The equation of state of the attractive Hubbard model on a chain with pentagons and four sites per cell

Spin-½ electrons move on an infinite one-dimensional lattice with sites A, B, C and D in each cell. Each cell's bonds, with the far end's cell offset in brackets, are of four types:
  α: A–B, A–D(1)
  β: A–C
  γ: B–D
  δ: D–B(1)
Coordination numbers are 3 for A, B and D, and 1 for C.

  H = −Σ_bonds t T_ij + Σ_sites U d_i,

with T_ij = Σ_σ (c†_iσ c_jσ + h.c.), n_i = n_i↑ + n_i↓ and d_i = n_i↑ n_i↓. Here t = 1 and U = −2. Let e(n) be the ground-state energy per site at n electrons per site. What do bounds on it prove about the chemical potential, the charge gap at n = 1/2 and phase separation?

Bounds are rounded outwards (lower ones down, upper ones up), and the lines' intercepts down. Percentages come from the printed numbers.

Lower bounds come from Anderson's argument. In a symmetry-averaged state equivalent terms have equal means, so one cell of H − μ Σ n_i has the same mean as any cluster operator h with the same total coefficient for each type of term. That mean is at least the lowest level of h over all particle numbers, or the sum of these if several clusters share h. The equivalent sites are B ~ D. The coefficients are optimized on the sites A0 B1 D1 B2 (I) and A0 B0 C0 D1 (II), and then on A0 A1 B1 C1 D1 A2 B2 D2, there with T_ij and S_i·S_j allowed on further pairs (S_i the spin at i), in 6 s a point. Sites are named by position, so B1 is site B of cell 1. Upper bounds are from matrix-product states of bond dimension up to 56. The gap between the two is given relative to the energy that the upper bound gains over uncorrelated sites, filled at random so as to minimize just the on-site terms.

At n = 1/2, with sites numbered from 1 as listed, the coefficients on four sites, at μ = −1.95, round to
  h on I = −1.51 T_13 − T_23 − T_34 − 1.09 d_1 − 3.85 d_3 + 0.65 n_1 + 3.46 n_3.
  h on II = −0.49(T_12 + T_14)/2 − T_13 − 0.91 d_1 − 0.15(d_2 + d_4)/2 − 2 d_3 + 1.3 n_1 + 0.44(n_2 + n_4)/2 + 1.95 n_3.
With 0, 1, 2, … electrons the lowest levels are about 0.00, −0.77, −1.858, −1.858, −1.860, −1.860, −1.860, 1.51, 3.28 on I; 0.000, 0.05, −0.006, 0.19, 0.35, 0.80, 1.06, 3.06, 4.32 on II. The proved minima give e ≥ [−1.8598 − 0.0059 − 1.95 × 2]/4 ≥ −1.442.

The table's other lower bounds, including all those on 8 sites, come from separate certificates that are not shown. Unless stated otherwise, what follows uses the better lower bound in each row. Each certificate holds at every density, as a line of slope μ below e(n).
n | lower bound, 4 sites | lower bound, 8 sites | upper bound | uncorrelated sites | gap | the better bound's line
1/4 | −0.780 | −0.740 | −0.672 | −0.250 | 16% | −0.186 − 2.217n
1/2 | −1.442 | −1.280 | −1.200 | −0.500 | 11% | −0.256 − 2.048n
3/4 | −1.803 | −1.710 | −1.592 | −0.750 | 14% | −0.558 − 1.536n
1 | −2.067 | −2.023 | −1.930 | −1.000 | 10% | −1.081 − 0.942n
5/4 | −2.303 | −2.240 | −2.141 | −1.250 | 11% | −1.397 − 0.675n
3/2 | −2.442 | −2.302 | −2.246 | −1.500 | 7.5% | −2.521 + 0.146n
7/4 | −2.280 | −2.175 | −2.141 | −1.750 | 8.7% | −3.393 + 0.696n
Exactly, e(0) = 0 and e(2) = −2.

Since e is convex, its slopes on either side of n lie between those of any chords to a lower and a higher density. The best chords give:
  n = 1/4: μ ≥ (−0.740 − 0)/0.25 ≥ −2.96 and μ ≤ (−1.200 + 0.740)/0.25 ≤ −1.84
  n = 1/2: μ ≥ (−1.280 + 0.672)/0.25 ≥ −2.44 and μ ≤ (−1.930 + 1.280)/0.5 ≤ −1.30
  n = 3/4: μ ≥ (−1.710 + 1.200)/0.25 ≥ −2.04 and μ ≤ (−1.930 + 1.710)/0.25 ≤ −0.88
  n = 1: μ ≥ (−2.023 + 1.200)/0.5 ≥ −1.65 and μ ≤ (−2.141 + 2.023)/0.25 ≤ −0.47
  n = 5/4: μ ≥ (−2.240 + 1.930)/0.25 ≥ −1.24 and μ ≤ (−2.246 + 2.240)/0.25 ≤ −0.02
  n = 3/2: μ ≥ (−2.302 + 2.141)/0.25 ≥ −0.65 and μ ≤ (−2 + 2.302)/0.5 ≤ 0.61
  n = 7/4: μ ≥ (−2.175 + 2.246)/0.25 ≥ 0.28 and μ ≤ (−2 + 2.175)/0.25 ≤ 0.70
The charge gap at n = 1/2, the jump of the slope, is at most −1.30 + 2.44 = 1.14. Chords cannot show that it is positive.

If two densities coexist, e is linear between them. That rules out these pairs, and any that enclose them:
  0 and 1/2: mixed with weights 1/2 and 1/2, they have energy at least −0.640, but e(1/4) ≤ −0.672;
  1/4 and 1: mixed with weights 2/3 and 1/3, they have energy at least −1.168, but e(1/2) ≤ −1.200;
  1/2 and 5/4: mixed with weights 1/3 and 2/3, they have energy at least −1.920, but e(1) ≤ −1.930;
  3/4 and 3/2: mixed with weights 1/3 and 2/3, they have energy at least −2.105, but e(5/4) ≤ −2.141;
  5/4 and 7/4: mixed with weights 1/2 and 1/2, they have energy at least −2.208, but e(3/2) ≤ −2.246.

At a given μ the density minimizes e − μn. A line a + sn and a trial value Φ of e − μn then require a + (s − μ)n ≤ Φ.
  At μ = −1.6 the state with n = 1/2 reaches −0.400, so n ≥ (−0.400 + 0.186)/(−2.217 + 1.6) ≥ 0.34 and n ≤ (−0.400 + 1.081)/(−0.942 + 1.6) ≤ 1.04.
  At μ = −1.1 the state with n = 1 reaches −0.830, so n ≥ (−0.830 + 0.558)/(−1.536 + 1.1) ≥ 0.62 and n ≤ (−0.830 + 1.397)/(−0.675 + 1.1) ≤ 1.34.
  At μ = −0.5 the state with n = 5/4 reaches −1.516, so n ≥ (−1.516 + 1.081)/(−0.942 + 0.5) ≥ 0.98 and n ≤ (−1.516 + 2.521)/(0.146 + 0.5) ≤ 1.56.
  At μ = 0.1 the state with n = 3/2 reaches −2.396, so n ≥ (−2.396 + 1.397)/(−0.675 − 0.1) ≥ 1.28 and n ≤ (−2.396 + 3.393)/(0.696 − 0.1) ≤ 1.68.